A particle in a floor plan of twelve rectangles

· A · · ·
· B C · ·
D E F · ·
G H I J K
L · · · ·

The columns are 2, 3, 2, 1 and 1 wide, and the rows, from the top, 1, 4, 3, 4 and 2 high. Bound the lowest eigenvalue λ of the continuum −∇² in the lettered region, with ψ = 0 on its walls. How much does λ rise when one rectangle is removed?

Bounds, including those on each rise, are rounded outwards (lower ones down, upper ones up). Gaps and rises come from the printed bounds.

Enlarging the region lowers λ, so the enclosing 9×14 box gives λ ≥ π²(1/81 + 1/196) ≥ 0.1722. Rounding it into a disc of the same area 84 also lowers it (Faber–Krahn), so λ ≥ 2.4048²π/84 ≥ 0.2162. Along a wall-to-wall chord of length ℓ, the kinetic energy is at least π²/ℓ² per unit probability. Summed over the axis-parallel chords through a point, 1/ℓ² is 1/144 + 1/81 = 25/1296 in H; 1/121 + 1/81 = 202/9801 in I; 1/81 + 1/81 = 2/81 in G; 1/144 + 1/49 = 193/7056 in E; 1/121 + 1/49 = 170/5929 in F; 1/81 + 1/49 = 130/3969 in D; and no less in A, B, C, J, K and L. So λ ≥ 25π²/1296 ≥ 0.1903.

The inscribed 7×7 rectangle DEFGHI gives λ ≤ 2π²/49 ≤ 0.4029. A better trial state mixes the normalized ground states of three rectangles, each extended by zero: u₁ on DEFGHI (7×7, level 0.4029), u₂ on BCEFHI (5×11, level 0.4764) and u₃ on GHIJK (9×4, level 0.7387). Where they overlap, (∫uᵢuⱼ, ∫∇uᵢ·∇uⱼ) is (0.666, 0.189) for u₁u₂; (0.636, 0.206) for u₁u₃; (0.355, 0.0723) for u₂u₃. These are rounded to the safe side, and ψ = 5u₁ + 3u₂ + u₃ has ∫ψ² ≥ 63.47 and ∫|∇ψ|² ≤ 23.2626, so λ ≤ 0.3666.

Hersch's method gives each shared edge its own number p, and adds p∫ψ² over that edge to the energy on one side and −p∫ψ² on the other, which changes nothing in total. Each rectangle then separates into intervals with these Robin coefficients at their ends (∞ at walls), and λ is at least the lowest rectangle's level. The table gives each interval's two coefficients and its ground state, with rounded constants and coordinates measured within the rectangle, and adds up the exact levels, each rounded down.

rectangle | x ends: ground state | y ends: ground state | level ≥
A | (∞, ∞): sin(πx/3) | (−1.25, ∞): sinh(0.888(1−y)) | 1.096 − 0.789 = 0.307
B | (∞, 0.31): sin(0.668x) | (−0.4, 1.25): sinh(0.380(4−y) + 0.31) | 0.446 − 0.145 = 0.301
C | (−0.31, ∞): sin(0.514(2−x)) | (−0.19, ∞): sin(0.207(4−y)) | 0.264 + 0.042 = 0.306
D | (∞, −0.51): sinh(0.123x) | (0.07, ∞): sin(0.565(3−y)) | −0.016 + 0.318 = 0.302
E | (0.51, 0.27): cos(0.458x − 0.84) | (0, 0.4): cos(0.306y) | 0.209 + 0.093 = 0.302
F | (−0.27, ∞): sin(0.561(2−x)) | (−0.14, 0.19): sinh(0.0973(3−y) + 0.57) | 0.314 − 0.010 = 0.304
G | (∞, −0.34): sin(0.475x) | (1.47, −0.07): sin(0.285y + 0.19) | 0.225 + 0.080 = 0.305
H | (0.34, 0.19): cos(0.390x − 0.72) | (∞, 0): sin(πy/8) | 0.152 + 0.154 = 0.306
I | (−0.19, 0.69): sin(0.298(2−x) + 0.41) | (∞, 0.14): sin(0.466y) | 0.088 + 0.216 = 0.304
J | (−0.69, 1.1): sinh(0.555(1−x) + 0.56) | (∞, ∞): sin(πy/4) | −0.308 + 0.616 = 0.308
K | (−1.1, ∞): sinh(0.553(1−x)) | (∞, ∞): sin(πy/4) | −0.307 + 0.616 = 0.309
L | (∞, ∞): sin(πx/2) | (∞, −1.47): sinh(1.46y) | 2.467 − 2.137 = 0.330

Hence λ ≥ 0.301, set by B. Subdividing tightens this. Each row below uses the optimal p on its grid for the lower bound, and Rayleigh–Ritz with piecewise biquadratic functions for the upper one. Graded parts grow as 1:3:5:… from both ends.

parts per side | numbers p | functions | lower | upper | gap/upper | time
1 | 14 | 29 | 0.304 | 0.326 | 6.7% | 9 ms
2 equal | 76 | 153 | 0.310 | 0.323 | 4.0% | 20 ms
4 equal | 344 | 689 | 0.3156 | 0.3211 | 1.7% | 40 ms
8 equal | 1456 | 2913 | 0.3182 | 0.3207 | 0.78% | 0.2 s
8 graded | 1456 | 2913 | 0.3192 | 0.3205 | 0.41% | 0.2 s
16 graded | 5984 | 11969 | 0.32002 | 0.32037 | 0.11% | 0.9 s

The certificate's 0.301 closes 81% of the gap between Faber–Krahn's 0.2162 and the upper bound 0.32037.

Removing a rectangle can only raise λ. The same method encloses the new level, here for seven of the rectangles, favouring the well-occupied ones, beside the (uncertified) probability that each held before. Rises are measured from [0.32002, 0.32037].

removed | probability | lower | upper | rise
C | 2.0% | 0.3513 | 0.3521 | 9.6% to 11%
E | 33% | 0.6883 | 0.6898 | 114% to 116%
F | 8.1% | 0.4816 | 0.4831 | 50% to 51%
G, which cuts off L | 4.9% | 0.4039 | 0.4050 | 26% to 27%
H | 32% | 0.5418 | 0.5429 | 69% to 70%
I, which cuts off JK | 10% | 0.4458 | 0.4475 | 39% to 40%
K | <0.1% | 0.3239 | 0.3245 | 1.1% to 1.4%